The 5fσ level of LiH³⁺ at R = 15 bohr

An electron in ℝ³ has H = −½Δ − 3/r_A − 1/r_B in atomic units, with A and B fixed 15 apart. In ξ = (r_A+r_B)/15 and η = (r_B−r_A)/15, 5fσ has axial angular momentum m = 0, one node in ξ and 3 nodes in η. We enclose the 5fσ eigenvalue E.

Bounds are rounded outwards (lower ones down, upper ones up). Gaps and percentages come from the printed numbers, unless stated otherwise.

At R = 0 the level is the 5f state of charge 4, at −8/25. 2sσ, 3pσ, 4dσ and 5fσ never cross, so at large R they end at −9/8 (n = 2 on A), −1/2 (n = 3 on A), −9/32 (n = 4 on A) and −9/50 (n = 5 on A), 5fσ with parabolic numbers n₁ = 1, n₂ = 3.

With E = −(2/225)p², 2r_Ar_B(H−E) splits into
X = −∂(ξ²−1)∂ + p²(ξ²−1) − 60ξ on ξ > 1 and Y = −∂(1−η²)∂ + p²(1−η²) − 30η on |η| < 1.
Let α be X's second eigenvalue, and β Y's fourth. Both grow with p, and they cancel at the p of 5fσ. So any p and λ with α ≥ λ ≥ −β prove E ≥ −(2/225)p², and the reverse inequalities prove the reverse.

For a lower bound take p = 5.83 and λ = −36.7, and put ν = 60/2p = 3000/583 and x = 11.66(ξ−1). Expand in Laguerre functions, f = e^(−x/2) Σ cₖLₖ(x). X is the diagonal 23.32(k+1/2) − ν(ν−1) − 60, plus D†D with D = x d/dx + x/2 − 2417/583. D†D is a sum of squares that link neighbouring k. Dropping the squares that reach k ≥ 3 can only lower X + 36.7. It leaves a diagonal tail ≥ 36.9 and this form, exact in the proof and rounded here:
−32.97c₀² − 9.653c₁² + 13.67c₂² + (4.146c₀ + c₁)² + (3.146c₁ + 2c₂)².
Gaussian elimination, here and below on the exact form, gives the pivots −15.8 (c₀), 2.33 (c₁), 0.688 (c₂). Each negative one counts an eigenvalue under λ, and with one negative pivot, α ≥ −36.7.

On series Σ (2l+1)uₗPₗ(η) of Legendre polynomials, Y − 36.7 has the form Σ [(2l+1)(l²+l−66.7)uₗ² + 30(l+1)(uₗ−uₗ₊₁)² + 33.9889(l+1)(l+2)(uₗ−uₗ₊₂)²/(2l+3)]. Dropping the squares that reach l ≥ 9 leaves a tail ≥ 23.3 and this symmetric 9×9 band matrix:
l | diagonal | to l+1 | to l+2 | pivot
0 | −14.04 | −30 | −22.66 | −14.0
1 | −63.31 | −60 | −40.79 | 0.786
2 | −72.57 | −90 | −58.27 | −207
3 | −56.58 | −120 | −75.53 | 137
4 | 0.6637 | −150 | −92.70 | −23.6
5 | 111.6 | −180 | −109.8 | 572
6 | 288.5 | −210 | −126.9 | 545
7 | 399.3 | −240 | – | 330
8 | 457.0 | – | – | 193
With 3 negative pivots, β ≥ 36.7 and E ≥ −(2/225)(5.83)² ≥ −0.3022.

For an upper bound keep every square, but set the coefficients with k ≥ 3 or l ≥ 9 to zero, which can only raise α and β. At p = 5.75, λ = −36.8 and ν = 120/23, X + 36.8 gives
−33.70c₀² − 10.70c₁² + 12.30c₂² + (4.217c₀ + c₁)² + (3.217c₁ + 2c₂)² + (2.217c₂)²,
with pivots −15.9 (c₀), 1.77 (c₁), −2.24 (c₂), so α < −36.8. Y − 36.8 gives Σ [(2l+1)(l²+l−66.8)uₗ² + 30(l+1)(uₗ−uₗ₊₁)² + 33.0625(l+1)(l+2)(uₗ−uₗ₊₂)²/(2l+3)]:
l | diagonal | to l+1 | to l+2 | pivot
0 | −14.76 | −30 | −22.04 | −14.8
1 | −64.73 | −60 | −39.68 | −3.74
2 | −75.28 | −90 | −56.68 | 19.3
3 | −60.45 | −120 | −73.47 | 98.8
4 | −4.351 | −150 | −90.17 | −250
5 | 105.5 | −180 | −106.8 | 79.3
6 | 281.2 | −210 | −123.4 | 31.5
7 | 534.8 | −240 | – | −4989
8 | 878.4 | – | – | 1083
With 4 negative pivots, β < 36.8 and E < −0.2938.

Keeping N Laguerre and L Legendre terms, and tuning p, gives these bounds on E. The spreads are the distances between the two bounds on α, and on β, at the true p.
N | L | α spread | β spread | lower | upper | gap/(−E) | time
0 | 0 | – | – | −1.61 | none | – | 6 ms
3 | 5 | 0.4 | 28 | −0.602 | −0.276 | 110% | 8 ms
3 | 7 | 0.4 | 11 | −0.382 | −0.295 | 29% | 10 ms
3 | 9 | 0.4 | 0.1 | −0.3005 | −0.2962 | 1.4% | 10 ms
4 | 11 | 0.002 | 0.005 | −0.296995 | −0.296935 | 0.020% | 10 ms
5 | 13 | 2×10⁻⁷ | 7×10⁻⁵ | −0.29694482 | −0.29694425 | 0.00019% | 10 ms
5 | 15 | 2×10⁻⁷ | 4×10⁻⁷ | −0.2969443089 | −0.2969443036 | 1.8×10⁻⁶% | 10 ms
The first row, with no squares, solves 6p + 30/p − 900/p² = 78. With long cuts but one whole group of squares omitted, the bound is −0.634 without 30(1−η) (114% too low), −0.604 without p²(1−η²) (103% too low) and −0.366 without D†D (23% too low).

Uncertified, the eigenfunctions of X and Y for 5fσ have ⟨ξ⟩ = 1.322, ⟨ξ²⟩ = 1.817, ⟨η⟩ = −0.785 and ⟨η²⟩ = 0.696. So ⟨1/r_A⟩ = (2/15)(1.322 − 0.785)/(1.817 − 0.696) = 0.0639, ⟨1/r_B⟩ = (2/15)(1.322 + 0.785)/(1.817 − 0.696) = 0.251. Their unrounded values give ⟨−½Δ⟩ = 0.145 and, by the virial theorem, dE/dR = 0.010.

Stretching LiH³⁺ in 5fσ, cuts that reach a gap of 0.01% before rounding give:
R | p | N | L | E
8 | 3.5 | 4 | 10 | [−0.38072, −0.38068]
15 | 5.8 | 4 | 12 | [−0.29697, −0.29693]
25 | 8.5 | 5 | 13 | [−0.23288, −0.23286]
40 | 13 | 4 | 20 | [−0.20814, −0.20812]
60 | 19 | 4 | 24 | [−0.19806, −0.19805]
120 | 37 | 4 | 33 | [−0.18869, −0.18867]
At R = 8 the level is below both its limits, so neither −8/25 nor −9/50 bounds it from below.